Lower bounds from smaller clusters, for a biexciton with hole masses 5 and 2 and electron mass 1 in a plane

Four point charges move in a continuous plane, with H = Σ pᵢ²/2mᵢ + Σᵢ<ⱼ qᵢqⱼ/rᵢⱼ and ħ = 1. Particles 1 to 4 have charges +1, +1, −1, −1 and masses 5, 2, 1, 1. E is the bottom of the spectrum, at zero total momentum, with identical particles symmetric in space. Labels such as 13 name groups of particles. Bound E by splitting H.

Bounds are rounded outwards (lower ones down, upper ones up). Gaps, and percentages of them, come from the printed numbers.

If H is split into pieces, E is at least the sum of their ground energies. An attraction −g/r with kinetic energy νk²/2, where the momentum k is conjugate to the separation, has the ground energy −2g²/ν. An isolated pair has ν = 1/mᵢ + 1/mⱼ:
attracting pairs | g | ν | energy alone
13, 14 | 1 | 1.2 | −5/3
23, 24 | 1 | 1.5 | −4/3

Drop the repulsions (12, 34) and divide each particle's kinetic energy equally among its attractions. Rounded down, the pairs get ν₁₃ = ν₁₄ = 0.6; ν₂₃ = ν₂₄ = 0.75, so E ≥ −2[2 × 1/0.6 + 2 × 1/0.75] = −12.000. Better, particle 1 gives 0.5 to 13 and 0.5 to 14; 2 gives 0.5 to 23 and 0.5 to 24; 3 gives 0.58 to 13 and 0.42 to 23; 4 gives 0.58 to 14 and 0.42 to 24. Then ν₁₃ = ν₁₄ = 0.68; ν₂₃ = ν₂₄ = 0.67, and E ≥ −2[2 × 1/0.68 + 2 × 1/0.67] ≥ −11.853.

At zero total momentum p₁ can be eliminated, and any combination Σcₙpₙ with cⱼ − cᵢ = 1 (and c₁ = 0) is conjugate to the separation of i and j. A semidefinite program picks
k₁₃ = 0.361p₂ + p₃ + 0.191p₄, ν₁₃ = 0.887
k₁₄ = 0.361p₂ + 0.191p₃ + p₄, ν₁₄ = 0.887
k₂₃ = −0.486p₂ + 0.514p₃ − 0.137p₄, ν₂₃ = 0.989
k₂₄ = −0.486p₂ − 0.137p₃ + 0.514p₄, ν₂₄ = 0.989
To three decimals, Σνk² is 0.698p₂² + 1.199p₃² + 1.199p₄² + 0.4p₂·p₃ + 0.4p₂·p₄ + 0.399p₃·p₄, and twice the kinetic energy is 0.7p₂² + 1.2p₃² + 1.2p₄² + 0.4p₂·p₃ + 0.4p₂·p₄ + 0.4p₃·p₄. Unrounded, the latter minus the former is positive semidefinite. So E ≥ −2[2 × 1/0.887 + 2 × 1/0.989] ≥ −8.555.

A triple can also keep part of a repulsion. Each takes a positive part of the kinetic form, which fixes its three ν (rounded here, with their shares of the isolated values; the rest of each is spent in triples that lack that pair). Its energy is at least inf (hφ)/φ for its Hamiltonian h and any φ > 0 (Barta). Here log φ is a polynomial of 255 terms in compactified distances, and Bernstein expansions verify the infimum. With optimized shares:
134: potential −0.48/r₁₃ − 0.48/r₁₄ + 0.59/r₃₄, with ν₁₃ = 0.4613 (38%), ν₁₄ = 0.4613 (38%), ν₃₄ = 0.2720 (14%). Its pair 13 alone would have −0.9989, and the triple is above −1.0304.
234: potential −0.37/r₂₃ − 0.37/r₂₄ + 0.41/r₃₄, with ν₂₃ = 0.4613 (31%), ν₂₄ = 0.4613 (31%), ν₃₄ = 0.1107 (5.5%). Its pair 23 alone would have −0.5935, and the triple is above −0.6740.
123 (and likewise 124): potential −0.52/r₁₃ − 0.63/r₂₃ + 0.5/r₁₂, with ν₁₃ = 0.6806 (57%), ν₂₃ = 0.9074 (60%), ν₁₂ = 0.0965 (14%). Its pair 23 alone would have −0.8748, and the triple is above −1.2110, by a smaller φ of 71 terms.
So E ≥ −1.0304 − 0.6740 − 2 × 1.2110 ≥ −4.127.

From above, 200 correlated Gaussians give E ≤ −3.342, in ball arithmetic. Relative to that energy:
pieces | E ≥ | gap | seconds
pairs, equal shares | −12.000 | 259% | –
pairs, tuned shares | −11.853 | 255% | –
pairs, mixed momenta | −8.555 | 156% | 0.01
triples | −4.127 | 23% | 140
Thus −4.127 ≤ E ≤ −3.342, from the row for triples. Triples close 85% of the gap that pairs leave.

The rest is uncertified. The triples' own trial energies add up to −3.938, so up to about 24% of their gap comes from bounding them, and the rest from the splitting. With the repulsions dropped, the best triples would give about −8.09. In the Gaussian state the repulsion is 1.36 (12) and 1.34 (34), or 52% of the pairs' gap of 5.213. Each triple's mean in that state exceeds its bound. The last column is the loss, relative to |E|, of the best splitting without that triple and its copies.
triple | mean | excess, over all copies | loss without it
134 | −0.8258 | 0.2046 | 11%
234 | −0.4892 | 0.1848 | 7.8%
123 (×2) | −1.0135 | 0.3950 | 61%

The relaxations' optimal ⟨1/r⟩, beside the Gaussian state's:
pairs | coupling | pairs' optimum | triples' optimum | Gaussians
12 | +1 | dropped | 1.3 | 1.36
13, 14 | −1 | 4.51 | 2.7 | 2.55
23, 24 | −1 | 4.04 | 2.3 | 2.13
34 | +1 | dropped | 0.96 | 1.34